Is there a complete gap above band 1 of a hexagonal lattice with plane group p3?

An atom in the infinite continuum has H = −∇² + V with

V = −1.5 [sin 2x − sin 2y − sin(2x − 2y)] − 1.5 [sin(3x − y) − sin(2x − 3y) − sin(x + 2y)].

The coordinates are the phases bᵢ·r of the cell's reciprocal basis, so ∇² = ∂x² + ∂x∂y + ∂y², with energies in units of ħ²b₁²/2m. Reciprocal vectors G = (h, j) have integer entries, and |G|² = h² + hj + j². Bound Δ = min E₂(k) − max E₁(k), over the whole Brillouin zone of the primitive cell.

Bounds are rounded outwards (lower ones down, upper ones up), and squared distances are rounded up. Percentages and bounds on Δ come from the printed numbers, unless marked “before rounding” or “by slope”.

Term by term V ≥ −(1.5×3 + 1.5×3) = −9, and subdividing the cell proves V ≥ v = −6.33. Treated as separate oscillators (uncertified), the wells give no gap above band 1, to the digits shown.

well at (in units of π) | per primitive cell | V | curvatures κ | quanta √(2κ) | lowest level
(0.36, 0.55) | 3 | −6.32 | 13.2, 22.0 | 5.14, 6.63 | −0.44
(1.01, 0.22) | 3 | −3.76 | 9.33, 16.7 | 4.32, 5.78 | 1.29
(2/3, 4/3) | 1 | 0 | 5.85, 5.85 | 3.42, 3.42 | 3.42

Symmetry and time reversal leave 1/6 of the zone, a triangle with corners Γ = (0, 0), K′ = (2/3, −1/3) and K = (1/3, 1/3), where |k|² ≤ 1/3. Plane waves up to a cutoff give upper bounds. On the rest H(k) ≥ d(G) = (|G| − |k|max)² − 6.33. If every d exceeds −1.2, subtracting Σ V|G⟩⟨G|V/(d + 1.2) over them (Schur) gives a lower matrix, whose levels below −1.2 are lower bounds at every k. Where a coarse search puts the edges, the two matrices give:

G² up to | waves | least d | E₁ at K′ | E₂ at K′
3 | 13 | (√4 − 0.577)² − 6.33 ≈ −4.3 | ≤ −0.5624, no lower bound | ≤ −0.4847, no lower bound
4 | 19 | (√7 − 0.577)² − 6.33 ≈ −2.1 | ≤ −0.7976, no lower bound | ≤ −0.6601, no lower bound
13 | 55 | (√16 − 0.577)² − 6.33 ≈ 5.4 | [−1.5227, −1.4133] | [−1.4419, −1.3169]
27 | 97 | (√28 − 0.577)² − 6.33 ≈ 15.9 | [−1.4708, −1.4630] | [−1.3803, −1.3731]
49 | 187 | (√52 − 0.577)² − 6.33 ≈ 37.7 | [−1.468435, −1.468399] | [−1.378113, −1.378079]
81 | 301 | (√84 − 0.577)² − 6.33 ≈ 67.4 | [−1.4684283, −1.4684282] | [−1.3781062, −1.3781060]

With 301 waves, the symmetry points and corners show that Δ ≤ −1.3781 + 1.4685 = 0.0904:

k | levels for V = 0 | E₁ | E₂
Γ | 0, 1 (×6) | [−1.5122, −1.5121] | [−1.3305, −1.3304]
M = (1/2, 0) | 1/4 (×2) | [−1.4748, −1.4747] | [−1.3739, −1.3738]
K′ | 1/3 (×3) | [−1.4685, −1.4684] | [−1.3782, −1.3781]

In between, use that H(k) − |k|² is affine in k. Cut the domain into six cells and freeze the lowest state of each centre. Its energy is at least E₁ and convex in k, so the corners prove E₁ ≤ −1.4305:

corners | top Ritz value there
Γ, (1/3, −1/6), (1/6, 1/6) | −1.4911, −1.4696, −1.4696
(1/6, 1/6), (1/3, −1/6), (1/3, 1/12) | −1.4787, −1.4678, −1.4717
(1/6, 1/6), (1/3, 1/12), K | −1.4735, −1.4726, −1.4305
(1/3, −1/6), (1/2, 0), (1/3, 1/12) | −1.4634, −1.4531, −1.4734
(1/3, −1/6), K′, (1/2, 0) | −1.4590, −1.4359, −1.4468
(1/3, 1/12), (1/2, 0), K | −1.4691, −1.4594, −1.4365

For E₂, cut the domain afresh, and in each cell add to the lower matrix a large multiple of the projector on the centre's lowest state. That has rank one, so the least eigenvalue μ is still at most E₂. For any point c, μ − |k − c|² is concave in k, so its least value at the corners bounds the whole cell. With rounded entries this gives E₂ ≥ −1.4059:

corners | μ there | c | squared distance to c | least difference
Γ, (1/3, −1/6), (1/6, 1/6) | −1.3324, −1.3564, −1.3559 | (0.21, 0) | 0.0441, 0.0225, 0.0225 | −1.3789
(1/6, 1/6), (1/3, −1/6), (1/3, 1/12) | −1.3546, −1.3551, −1.3683 | (0.3, 0) | 0.0234, 0.0234, 0.0109 | −1.3792
(1/6, 1/6), (1/3, 1/12), K | −1.3584, −1.3668, −1.3871 | (0.28, 0.27) | 0.0353, 0.0278, 0.0103 | −1.3974
(1/3, −1/6), (1/2, 0), (1/3, 1/12) | −1.3566, −1.3816, −1.3665 | (0.44, −0.06) | 0.0342, 0.0108, 0.0167 | −1.3924
(1/3, −1/6), K′, (1/2, 0) | −1.3616, −1.3856, −1.3776 | (0.55, −0.18) | 0.0443, 0.0193, 0.0259 | −1.4059
(1/3, 1/12), (1/2, 0), K | −1.3701, −1.3754, −1.3843 | (0.41, 0.18) | 0.0227, 0.0243, 0.0177 | −1.4020

Conversely, E₁ ≥ −1.46842828 at K′ and E₂ ≤ −1.37810608 there too, so Δ ≤ 0.09032220. The slack is the distance to that, as a share of its size. Now bisect the worst cell repeatedly, each half keeping its parent's bound if that is better. Here the corner values and distances aren't rounded. For comparison, the last column uses only that √(E + 6.33) has slope at most 1 in k, with at least as many cells.

cells | max E₁ ≤ | min E₂ ≥ | Δ ≥ | slack | time | Δ ≥, by slope
1 + 1 | −1.3562 | −1.4936 | −0.1374 | 252% | 0.2 s | −2.8274
6 + 6 | −1.4305 | −1.4045 | 0.0260 | 71% | 1.9 s | −1.4375
24 + 24 | −1.4646 | −1.3809 | 0.0837 | 7.3% | 7.6 s | −0.6751
100 + 100 | −1.468382 | −1.378107 | 0.090275 | 0.052% | 29 s | −0.2902
400 + 100 | −1.46842820 | −1.37810648 | 0.09032172 | 0.00053% | 48 s | −0.0977

So 0.09032172 ≤ Δ ≤ 0.09032220, and the gap is complete. Before rounding, the cutoff's uncertainty in the two levels behind the upper bound makes up 32% of this interval. Discarding the cells whose bounds rule them out puts the maximum within 0.0023 of K′ and the minimum within 0.002 of K′, up to symmetry.

The same proof at other depths gives:

V scaled by | max E₁ | min E₂ | Δ
0.25 | [0.2068, 0.2069] | [0.1691, 0.1694] | [−0.0378, −0.0374]
0.5 | [−0.1621, −0.1616] | [−0.0999, −0.0998] | [0.0617, 0.0623]
0.75 | [−0.7374, −0.7373] | [−0.6338, −0.6337] | [0.1035, 0.1037]
1 | [−1.46842828, −1.46842820] | [−1.37810648, −1.37810608] | [0.09032172, 0.09032220]

The gap opens between 0.25 and 0.5 times this depth.